Anisotropic Rabi model: sixth level of a sector

A doublet (σz = ±1, σ₊ = σ₋† = |↑⟩⟨↓|) couples to an untruncated oscillator a. In units of a's quantum,
H = a†a + 2.5σz + 0.6(aσ₊ + a†σ₋) + (a†σ₊ + aσ₋).
Enclose the sixth-lowest eigenvalue E among the states that H connects to |0,↓⟩ (no quanta).

Bounds are rounded outwards (lower ones down, upper ones up). Gaps come from the printed numbers.

aσ₊ annihilates |0,↓⟩, and a†σ₊ and a†σ₋ alternately generate |0,↓⟩, |1,↑⟩, |2,↓⟩, |3,↑⟩, |4,↓⟩, …. In this chain d(n) = ⟨n|H|n⟩ and β(n) = ⟨n−1|H|n⟩², counting sites from 0.
|2j,↓⟩: d(2j) = 2j − 2.5, β(2j) = 0.36(2j).
|2j+1,↑⟩: d(2j+1) = (2j+1) + 2.5 = 2j + 3.5, β(2j+1) = 2j+1.
Thus d = −2.5, 3.5, −0.5, 5.5, 1.5, 7.5, 3.5, 9.5, … and β = 0, 1, 0.72, 3, 1.44, 5, 2.16, 7, ….

For any weight q > 0, a link can lower the energy by at most qψ(n)² + (β/q)ψ(n−1)², by a completed square. So H ≥ diag R, with R(n) = d(n) − q(n) − β(n+1)/q(n+1) and q(0) = 0. For the tail, q(2j) = 0.2(2j) and q(2j+1) = 0.625(2j+1) give
R(2j) = 2j − 2.5 − 0.2(2j) − 1.6 = 1.6j − 4.1,
R(2j+1) = 2j + 3.5 − 0.625(2j+1) − 1.8 = 0.75j + 1.075.
Beyond site 14, R(n) ≥ R(15) = 6.325 ≥ x = 3.845, so there the pivots of H − x, eliminated inwards by p(n) = d(n) − x − β(n+1)/p(n+1), are at least q(n). From q(15) = 9.375, rounding down:
p(14): 7.655 − 15/9.375 → 6.055
p(13): 11.655 − 5.04/6.055 → 10.822
p(12): 5.655 − 13/10.822 → 4.453
p(11): 9.655 − 4.32/4.453 → 8.684
p(10): 3.655 − 11/8.684 → 2.388
p(9): 7.655 − 3.6/2.388 → 6.147
p(8): 1.655 − 9/6.147 → 0.19
p(7): 5.655 − 2.88/0.19 → −9.503
p(6): −0.345 + 7/9.503 → 0.391
p(5): 3.655 − 2.16/0.391 → −1.87
p(4): −2.345 + 5/1.87 → 0.328
p(3): 1.655 − 1.44/0.328 → −2.736
p(2): −4.345 + 3/2.736 → −3.249
p(1): −0.345 + 0.72/3.249 → −0.124
p(0): −6.345 + 1/0.124 → 1.719
With five negative pivots, Sylvester's law of inertia allows at most five levels below x, so E ≥ 3.845.

Cutting the chain after site 14 can only raise each level (Ritz). At x = 3.847, rounding up:
p(14): 7.653 → 7.653
p(13): 11.653 − 5.04/7.653 → 10.995
p(12): 5.653 − 13/10.995 → 4.471
p(11): 9.653 − 4.32/4.471 → 8.687
p(10): 3.653 − 11/8.687 → 2.387
p(9): 7.653 − 3.6/2.387 → 6.145
p(8): 1.653 − 9/6.145 → 0.189
p(7): 5.653 − 2.88/0.189 → −9.585
p(6): −0.347 + 7/9.585 → 0.384
p(5): 3.653 − 2.16/0.384 → −1.972
p(4): −2.347 + 5/1.972 → 0.189
p(3): 1.653 − 1.44/0.189 → −5.966
p(2): −4.347 + 3/5.966 → −3.844
p(1): −0.347 + 0.72/3.844 → −0.159
p(0): −6.347 + 1/0.159 → −0.057
Six are negative, so E < 3.847.

Likewise, with more digits and enough sites to converge, for levels 1 to 7:
level | uncoupled | lower | upper
1 | −2.5 | −2.6733 | −2.6732
2 | −0.5 | −1.1401 | −1.1400
3 | 1.5 | 0.4795 | 0.4796
4 | 3.5 | 2.1460 | 2.1461
5 | 3.5 | 3.7838 | 3.7839
6 | 5.5 | 3.8464 | 3.8465
7 | 5.5 | 5.5655 | 5.5656
Levels 5 and 6 stay at least 0.0625 apart.

Levels 5 to 7 have the mean spacing D ≈ 0.891. Each row is a separate certificate, whose pivots keep more digits than the worked ones.
last site kept | lower (pivots) | upper (chain cut there) | gap/D | time
5 | 0.70 (tail) | 8.31 | 8.5 | 4 ms
7 | 2.30 (tail) | 6.17 | 4.3 | 3 ms
9 | 3.80 | 4.07 | 0.30 | 5 ms
11 | 3.833 | 3.858 | 0.028 | 4 ms
14 | 3.846393 | 3.846449 | 6.3e-5 | 4 ms
17 | 3.846411735 | 3.846411774 | 4.4e-8 | 5 ms
(tail): set by the least R further out.

The uncertified eigenvector's largest weights are 60% on |8,↓⟩, 14% on |9,↑⟩ and 10% on |6,↓⟩, with ⟨a†a⟩ ≈ 7.91 and ⟨σz⟩ ≈ −0.598.